Moments of a positive wave function for a sextic potential in three dimensions

(a) A particle in three dimensions has H = −∇² + V with V = 4r⁶ + 4r⁴ − 6r² (ħ²/2m = 1). E₀ is its lowest energy. Enclose E₀ by the method of Handy and Bessis, with no trial state.
(b) E₀ is its lowest energy with angular momentum ℓ = 1. The rest is as in (a).
(c) E₀ is its lowest energy with angular momentum ℓ = 2. The rest is as in (a).

Bounds are rounded outwards (lower ones down, upper ones up). Gaps and percentages come from the rounded numbers as printed.

(a) The ground state has no node, so work among radial states. Here ∇²ψ = ψ″ + 2ψ′/r, with weight r².

The lowest eigenfunction ψ is positive, so μₙ = (r²ⁿ e^(−r⁴/2 − r²/2), ψ) are moments of a positive measure; set μ₀ = 1. Moving H onto the test function gives Eμₙ = (H(r²ⁿ e^(−r⁴/2 − r²/2)), ψ), which fixes each next moment.

Eμ₀ = 3μ₀ + 3μ₁ gives μ₁ = (E − 3)/3. Now μ₁ ≥ 0, that is E ≥ 3.

Eμ₁ = −6μ₀ + 7μ₁ + 11μ₂ gives μ₂ = (E² − 10E + 39)/33. By Cauchy–Schwarz, μ₀μ₂ − μ₁² ≥ 0, that is −4E² + 18E + 9 ≥ 0. Its real zeros are near −0.454 and 4.9542. It is negative for E ≥ 4.96, so E₀ < 4.96.

Eμ₂ = −20μ₁ + 11μ₂ + 19μ₃ gives μ₃ = (E³ − 21E² + 369E − 1089)/627. By Cauchy–Schwarz, μ₁μ₃ − μ₂² ≥ 0, that is −4E⁴ + 58E³ + 685E² − 4668E + 3519 ≥ 0. Its real zeros are near −11.1, 0.874, 4.4918 and 20.2. It is negative on [3, 4.49], so E₀ > 4.49.

Eμ₃ = −42μ₂ + 15μ₃ + 27μ₄ gives μ₄ = (E⁴ − 36E³ + 1482E² − 14604E + 47457)/16929. By Cauchy–Schwarz, μ₂μ₄ − μ₃² ≥ 0, that is −4E⁶ + 130E⁵ + 1953E⁴ − 54240E³ − 68334E² + 930510E + 1572885 ≥ 0. Its real zeros are near −20.5, −3.47, −1.82, 4.70602, 18.4 and 35.2. It is negative on [4.707, 4.96], so E₀ < 4.707.

So 4.490 ≤ E₀ ≤ 4.707, a gap of 3.5% of the zero-point energy (6.15). Numerically (uncertified) E₀ ≈ 4.6267. On the same scale the lower bounds 3.000 and 4.490 miss it by 26% and 2.2%, and the upper bounds 4.960 and 4.707 by 5.4% and 1.3%.

(b) Writing ψ = rYf(r), with Y a spherical harmonic, makes f a radial function in 5 dimensions, with ∇²f = f″ + 4f′/r and weight r⁴.

The lowest eigenfunction f is positive, so μₙ = (r²ⁿ e^(−r⁴/2 − r²/2), f) are moments of a positive measure; set μ₀ = 1. Moving H onto the test function gives Eμₙ = (H(r²ⁿ e^(−r⁴/2 − r²/2)), f), which fixes each next moment.

Eμ₀ = 5μ₀ + 7μ₁ gives μ₁ = (E − 5)/7. Now μ₁ ≥ 0, that is E ≥ 5.

Eμ₁ = −10μ₀ + 9μ₁ + 15μ₂ gives μ₂ = (E² − 14E + 115)/105. By Cauchy–Schwarz, μ₀μ₂ − μ₁² ≥ 0, that is −4E² + 26E + 215 ≥ 0. Its real zeros are near −4.77 and 11.2695. It is negative for E ≥ 11.27, so E₀ < 11.27.

Eμ₂ = −28μ₁ + 13μ₂ + 23μ₃ gives μ₃ = (E³ − 27E² + 717E − 3595)/2415. By Cauchy–Schwarz, μ₁μ₃ − μ₂² ≥ 0, that is −4E⁴ + 82E³ + 1491E² − 16820E − 17275 ≥ 0. Its real zeros are near −16.5, −0.951, 9.7345 and 28.2. It is negative on [5, 9.73], so E₀ > 9.73.

So 9.73 ≤ E₀ ≤ 11.27, a gap of 13% of the height above the bottom of the well (11.8). Numerically (uncertified) E₀ ≈ 10.320. On the same scale the lower bounds 5.00 and 9.73 miss it by 45% and 5.0%, and the upper by 8.1%.

(c) Writing ψ = r²Yf(r), with Y a spherical harmonic, makes f a radial function in 7 dimensions, with ∇²f = f″ + 6f′/r and weight r⁶.

Eμ₀ = 7μ₀ + 11μ₁ gives μ₁ = (E − 7)/11. Now μ₁ ≥ 0, that is E ≥ 7.

Eμ₁ = −14μ₀ + 11μ₁ + 19μ₂ gives μ₂ = (E² − 18E + 231)/209. By Cauchy–Schwarz, μ₀μ₂ − μ₁² ≥ 0, that is −4E² + 34E + 805 ≥ 0. Its real zeros are near −10.6 and 19.059. It is negative for E ≥ 19.1, so E₀ < 19.1.

Eμ₂ = −36μ₁ + 15μ₂ + 27μ₃ gives μ₃ = (E³ − 33E² + 1185E − 8253)/5643. By Cauchy–Schwarz, μ₁μ₃ − μ₂² ≥ 0, that is −4E⁴ + 106E³ + 2841E² − 44940E − 171549 ≥ 0. Its real zeros are near −22.8, −3.24, 15.858 and 36.6. It is negative on [7, 15.8], so E₀ > 15.8.

So 15.8 ≤ E₀ ≤ 19.1, a gap of 17% of the height above the bottom of the well (18.9). Numerically (uncertified) E₀ ≈ 17.33. On the same scale the lower bounds 7.0 and 15.8 miss it by 55% and 8.1%, and the upper by 9.4%.